Two-dimensional H₂⁺ at a bond length of 1 in an elliptical cavity: finding a lower bound with a short, complete proof

An electron moves in the xz plane around two fixed nuclei on the z axis: A, of charge 1, at z = −0.5, and B, of charge 1, at z = 0.5. Its distances are a from A and b from B. A hard wall confines it to a + b ≤ 1.5. E is the ground-state energy. In atomic units, without the constant Coulomb energy between A and B,
  H = −∇²/2 + V, with V = −1/a − 1/b.
A large variational calculation gives E ≈ 1.62733 (computed). The task is to prove a lower bound without a basis set.

Use the elliptic coordinates λ = a + b and μ = a − b, and let p = λ² − μ², so that 1 ≤ λ ≤ 3/2, −1 ≤ μ ≤ 1 and V = −4λ/p. The lowest state is unique and has no nodes, so it is a function of λ and μ that is even in μ. With Δ = ∇²,
  |∇λ|² = 4(λ² − 1)/p, |∇μ|² = 4(1 − μ²)/p, ∇λ·∇μ = 0, Δλ = 4λ/p, Δμ = −4μ/p.

The local energy of φ = exp(−S) is
  W = Hφ/φ = V + ΔS/2 − |∇S|²/2.
For any state ψ of this form, integration by parts gives ⟨ψ|H − W|ψ⟩ = ∫|∇ψ − ψ∇φ/φ|²/2 ≥ 0, so E ≥ inf W (Barta's inequality). Here S must be finite inside the region. It may have cusps, but no kink across a line, which would add a delta function to W. To be checked by hand, the proof must be short, so allow at most 20 terms in the numerator of W minus a constant, as one fraction in λ and μ. Limits are for ε → 0⁺. Proved bounds are rounded outwards.

A beam search adds simple terms to S one at a time, within that limit, with constants sized from the variational calculation. At each step it keeps up to three forms of S, judged by their gap to the computed E and the length of the numerator, and in all it tries about 40. The steps below retrace the start of the winning form, and show in hindsight that all but the last fall short of the final bound. Each new term is compared with others that are picked afterwards, from those that do clearly worse, or from the best few of those that are too long for the search.

Start with S = αλ + β ln(1.5 − λ), for which
  W = 2(α − 2)λ/p − 2βλ/(p(1.5 − λ)) − 2β(λ² − 1)/(p(1.5 − λ)²) − 2(α − β/(1.5 − λ))²(λ² − 1)/p.
A search over simple configurations finds a few that bound inf W from above.
  At λ = 1.1, μ = 0 (in the midplane), W is W₁ = −42α²/121 + 210αβ/121 − 525β²/242 + 20α/11 − 1625β/242 − 40/11.
  At λ = 1.4, μ = 1 (on the axis, 0.20 from B), W is W₂ = −2α² + 40αβ − 200β² + 35α/12 − 1375β/6 − 35/6.
  At λ = 1, μ = 0 (between A and B, in the midplane), W is W₃ = 2α − 4β − 4.
So inf W ≤ 33W₁/50 + W₂/50 + 8W₃/25 = −74α²/275 + 107αβ/55 − 239β²/44 + 1139α/600 − 16987β/1650 − 1139/300, which is concave. Whatever the coefficients, that is at most 1.09.

Some candidates for a term γf, with all the coefficients optimized (computed):
  f | terms in the numerator | best γ | inf W
  ln(λ² + μ²) | 22 | 0.17 | 1.14
  μ² | 11 | 0.17 | 1.42
  ln(0.5 + μ²) | 18 | 0.067 | 1.09
  μ²/(0.5 + μ²) | 28 | 0.035 | 0.98
  μ⁴ | 17 | no gain (meaning under about 1% of what is left to gain)
  λμ² | 15 | 0.14 | 1.28
  ln(λ) | 10 | −0.27 | 0.94
Another candidate within the limit, ln(3 + μ) + ln(3 − μ), does better at this step. But the winning form has f = μ², for which Δf = 8(1 − 2μ²)/p, so that S = αλ + β ln(1.5 − λ) + γμ² and
  W = 4γ(1 − μ²)/p + 2(α − 2)λ/p − 4γμ²/p − 8γ²μ²(1 − μ²)/p − 2βλ/(p(1.5 − λ)) − 2β(λ² − 1)/(p(1.5 − λ)²) − 2(α − β/(1.5 − λ))²(λ² − 1)/p.
A search over simple configurations finds a few that bound inf W from above.
  At λ = 1.5 − ε, μ = 1 (at the wall, on the axis, 0.25 from B), ε²W tends to C₁ = −2β² − 2β, which must not be negative.
  At λ = 1.1, μ = 0.5 (0.30 from B), W is W₁ = −7α²/16 + 35αβ/16 − 175β²/64 − 25γ²/16 + 55α/24 − 1625β/192 + 25γ/12 − 55/12.
  At λ = 1.05, μ = 1 (on the axis, 0.025 from B), W is W₂ = −2α² + 80αβ/9 − 800β²/81 + 840α/41 − 184000β/3321 − 1600γ/41 − 1680/41.
So inf W ≤ 29W₁/30 + W₂/30 + 10C₁/7 = −47α²/96 + 2083αβ/864 − 1269265β²/217728 − 145γ²/96 + 17111α/5904 − 115026005β/8926848 + 2105γ/2952 − 17111/2952, which is concave. Whatever the coefficients, that is at most 1.47.

Some candidates for a term δf, with all the coefficients optimized (computed):
  f | terms in the numerator | best δ | inf W
  ln(2 − λ) | 17 | −0.31 | 1.550
  ln(1 + λ + μ) + ln(1 + λ − μ) | 31 | −0.15 | 1.481
  λ² | 13 | 0.16 | 1.572
The winning form has f = λ², for which Δf = 8(2λ² − 1)/p, so that S = αλ + β ln(1.5 − λ) + γμ² + δλ².
The winning form has one more term, μ⁴, which raises inf W to about 1.6220 (computed). But no short proof is found beyond this step, so stop here.
This step's optimum has α ≈ 0.107, β ≈ −1.00, γ ≈ 0.190 and δ ≈ 0.162. To leave room to round the coefficients, aim for E ≥ 1.57.

Round the coefficients to fractions one at a time, optimizing the rest again. Repeat with larger denominators, and keep the shortest proof found. With S = 0.11λ − ln(1.5 − λ) + 0.19μ² + 0.16λ²,
  p(V − 1.57) = −4λ − 1.57λ² + 1.57μ²
  pΔS/2 = 0.64(λ² − 1) + 0.22λ + 0.64λ² + 2λ/(1.5 − λ) + 2(λ² − 1)/(1.5 − λ)² + 0.76 − 1.52μ²
  p|∇S|²/2 = 2(0.11 + 0.32λ + 1/(1.5 − λ))²(λ² − 1) + 0.2888μ²(1 − μ²)
The variables separate, as p(W − 1.57) = F + G with
  F = 0.64(λ² − 1) − 3.78λ − 0.93λ² + 2λ/(1.5 − λ) + 2(λ² − 1)/(1.5 − λ)² − 2(0.11 + 0.32λ + 1/(1.5 − λ))²(λ² − 1)
  G = 0.76 − 0.2388μ² + 0.2888μ⁴
Numerically, F is lowest near λ = 1.00, at −0.71000, and G near μ = 0.64, at 0.71064. As p > 0, it is enough to prove F ≥ −0.7103 and G ≥ 0.7103.
Clearing the denominators of F,
  N = 10000(3 − 2λ)(0.7103 + F) = 11635 − 45466λ + 60702λ² − 27636λ³ − 3328λ⁴ + 4096λ⁵
Put λ = 3/2 − v/2, with 0 ≤ v ≤ 1. Then
  2N = 2000 − 8849v + 14826v² − 11139v³ + 3424v⁴ − 256v⁵ = 220(2 − 5v + 3v²)² + 70v³(1 − v³) + (1 − v)⁴(2237 + 48v + 140v²)/2 + 3/2 + v + v² + v³ + 3v⁴/2
Clearing the denominators of G,
  M = 10000(G − 0.7103) = 497 − 2388μ² + 2888μ⁴
Using the symmetry, take 0 ≤ μ ≤ 1. Then
  M = 497 − 2388μ² + 2888μ⁴
    Its terms come closest to cancelling near μ² = 0.41, so try simple squares, including some that are small there, and choose among them by linear programming:
    = 100(2 − 5μ²)² + 97(1 − 2μ²)²
In the final forms, every term is a product of squares and of factors that are nonnegative in the allowed ranges, so W ≥ 1.57 everywhere, and E ≥ 1.57.